Electrons at fillings 2/9, 4/11 and 3/5 of bilayer graphene's N = 2 Landau level, with Rytova–Keldysh screening

Spin-polarized electrons on the infinite plane are confined to bilayer graphene's N = 2 Landau level, with ν particles per flux quantum. Lengths are in magnetic lengths ℓ, and energies in e²/ℓ. The sheet is polarizable, with screening length 0.3. The pair potential is v(r) = ∫₀^∞ exp(−z) dz/√(r² + 0.09z²), with transform v̂(k) = 2π/(k(1 + 0.3k)). The level's form factor is F = 1 − (1/2)x + (1/16)x², with x = k². We bound ε, the least interaction energy per particle less the uniform mean field, in this projected model.

Bounds are rounded outwards: lower ones and their terms down, and upper ones (the trial states' energies) up. Gaps and percentages come from the printed numbers.

The guiding centres Rⱼ have a structure factor s = ⟨|Σⱼ exp(ik·Rⱼ)|²⟩/N ≥ 0, averaged over angles and without the mean density's peak. Write x = k² and [f] = ∫s f exp(−x/2) dx. A particle has on average aₘ = 2ν − 2(−1)ᵐ + [Lₘ] ≥ 0 partners of relative angular momentum m, with Laguerre's Lₘ(x). The statistics make aₘ = 0 for even m. Pairs of holes can't be negative in number either, so aₘ ≥ 8 − 4/ν for odd m. With U = (1 − (1/2)x + (1/16)x²)² v̂/(4π), ε = ε₀ + [U]/2, where ε₀ = −½∫U exp(−x/2) dx = −0.32252, rounded down. Since s ≥ 0, any W ≤ U has [W] ≤ [U]. A certificate is a W whose moment the constraints bound from below. Interval arithmetic proves each inequality for all x > 0.

Those are the pair constraints. For three-fermion operators O, ⟨O†O + OO†⟩ ≥ 0 gives matrix conditions on the same unknowns. T2 is for a pair with odd m and a hole with angular momentum j about it, up to some m + j. Its diagonal is aₘ/4 + [ψ] ≥ 1, where ψ = 2(i!/(i + l)!) xˡ Lᵢ⁽ˡ⁾(x)² exp(−x/2), i = min(m, j) and l = |m − j|. T1 is for three particles, up to some total angular momentum, and starts with 3a₁ + a₃ ≥ 16 − 16/(3ν).

ν = 2/9.
W = 0.1377L₀ + 0.0794L₁ + 0.0457L₂ + 0.0152L₃ + 0.0117L₄ + 0.0027L₅ = 0.2924 − 0.2767x + 0.1885x²/2 − 0.089x³/6 + 0.0252x⁴/24 − 0.0027x⁵/120 ≤ U

x | 0.5 | 1 | 1.7 | 4 | 6 | 10 | 14.3
U | 0.3420 | 0.1217 | 0.0301 | 0 | 0.0074 | 0.4108 | 2.723
W | 0.1758 | 0.0961 | 0.0300 | −0.0100 | 0.0070 | 0.3671 | 2.686

So [W] = 0.1956 − 0.5848ν + 0.0794a₁ + 0.0152a₃ + 0.0027a₅, and ε ≥ −0.32252 + 0.03282 = −0.28970.

ν = 4/11.
W = 0.0511L₀ + 0.0259L₁ + 0.0158L₂ + 0.0052L₄ + 0.0006L₅ = 0.0986 − 0.0813x + 0.053x²/2 − 0.0268x³/6 + 0.0082x⁴/24 − 0.0006x⁵/120 ≤ U

x | 0.5 | 1 | 2.5 | 4 | 7.3 | 10 | 15 | 22.2
U | 0.3420 | 0.1217 | 0.0042 | 0 | 0.0473 | 0.4108 | 3.415 | 18.84
W | 0.0640 | 0.0397 | 0.0040 | −0.0061 | 0.0463 | 0.3856 | 3.267 | 18.51

So [W] = 0.0912 − 0.1972ν + 0.0259a₁ + 0.0006a₅, and ε ≥ −0.32252 + 0.00974 = −0.31278.

ν = 3/5.
W = 0.0448L₀ + 0.0225L₁ + 0.0147L₂ + 0.0053L₄ + 0.0006L₅ = 0.0879 − 0.0761x + 0.0525x²/2 − 0.0272x³/6 + 0.0083x⁴/24 − 0.0006x⁵/120 ≤ U

x | 0.5 | 1 | 2 | 2.7 | 4 | 6.7 | 10 | 15
U | 0.3420 | 0.1217 | 0.0155 | 0.0023 | 0 | 0.0226 | 0.4108 | 3.415
W | 0.0559 | 0.0339 | 0.0098 | 0.0022 | −0.0032 | 0.0223 | 0.3769 | 3.264

So [W] = 0.00872 + 0.0225(a₁ − 4/3) + 0.0006(a₅ − 4/3), and ε ≥ −0.32252 + 0.00436 = −0.31816.

Upper bounds come from Hartree–Fock states. Uniform occupation gives νε₀, and each density wave adds its direct energy less its exchange.

State | ν = 2/9 | ν = 4/11 | ν = 3/5
uniform occupation | −0.0716 | −0.1172 | −0.1935
stripes | −0.2326 (period 5.2) | −0.2611 (period 4.6) | −0.2848 (period 4.6)
triangular Wigner crystal | −0.2669 | −0.2803 | −0.2952 (of holes)
triangular crystal of 2-particle bubbles | −0.2126 | −0.2650 | −0.2885 (of holes)
triangular crystal of 3-particle bubbles | −0.1491 | −0.2368 | −0.2740 (of holes)
triangular crystal of 4-particle bubbles | – | −0.2043 | −0.2564 (of holes)

Optimized lower bounds follow, first from the pair constraints up to a given m, and last with one group of them left out.

Constraints | ν = 2/9 | ν = 4/11 | ν = 3/5 | Time
s ≥ 0 alone | −0.3226 | −0.3226 | −0.3226 | –
m ≤ 1 | −0.3199 | −0.3223 | −0.3225 | 0.04 s
m ≤ 3 | −0.3011 | −0.3172 | −0.3206 | 0.07 s
m ≤ 5 | −0.2894 | −0.3126 | −0.3182 | 0.06 s
m ≤ 7 | −0.2888 | −0.3118 | −0.3178 | 0.07 s
m ≤ 11 | −0.2885 | −0.3115 | −0.3177 | 0.1 s
m ≤ 15 | −0.2882 | −0.3112 | −0.3177 | 0.1 s
m ≤ 19 | −0.2880 | −0.3112 | −0.3176 | 0.2 s
pairs and T1 to 15 | −0.2880 | −0.3110 | −0.3174 | 0.2 s
pairs and T2 to 4 | −0.2880 | −0.3112 | −0.3176 | 0.1 s
pairs and T2 to 10 | −0.2870 | −0.3087 | −0.3139 | 0.5 s
pairs and T1 to 15 and T2 to 16 | −0.2838 | −0.3059 | −0.3128 | 1.8 s
m ≤ 19 without the statistics' zeros | −0.2884 | −0.3120 | −0.3179 | –
m ≤ 19 without aₘ ≥ 0 | −0.3210 | −0.3213 | −0.3176 | –
m ≤ 19 without hole pairs | – | – | −0.3218 | –

With gaps relative to the best trial state's gain over uniform occupation:
At ν = 2/9, −0.2838 ≤ ε ≤ −0.2669 (8.7%); T1 and T2 close 20% of the gap that pairs leave.
At ν = 4/11, −0.3059 ≤ ε ≤ −0.2803 (16%); T1 and T2 close 17% of the gap that pairs leave.
At ν = 3/5, −0.3128 ≤ ε ≤ −0.2952 (17%); T1 and T2 close 21% of the gap that pairs leave.

The first amplitudes at the relaxations' optima are uncertified, and 0 means under 0.0005.

m | 1 | 3 | 5 | 7
pseudopotential Vₘ | 0.437 | 0.297 | 0.232 | 0.193
ν = 2/9: aₘ with pair constraints | 0 | 0 | 0 | 3.39
with T1 and T2 | 0 | 0 | 1.14 | 0.96
in the best trial state | 0.03 | 0.31 | 1.03 | 1.64
ν = 4/11: aₘ with pair constraints | 0 | 1.96 | 1.27 | 4.39
with T1 and T2 | 0 | 2.23 | 1.93 | 1.09
in the best trial state | 0.41 | 1.70 | 2.13 | 1.38
ν = 3/5: aₘ with pair constraints | 1.33 | 3.21 | 1.96 | 4.16
with T1 and T2 | 1.39 | 3.28 | 2.48 | 1.88
in the best trial state | 1.72 | 2.67 | 2.74 | 2.19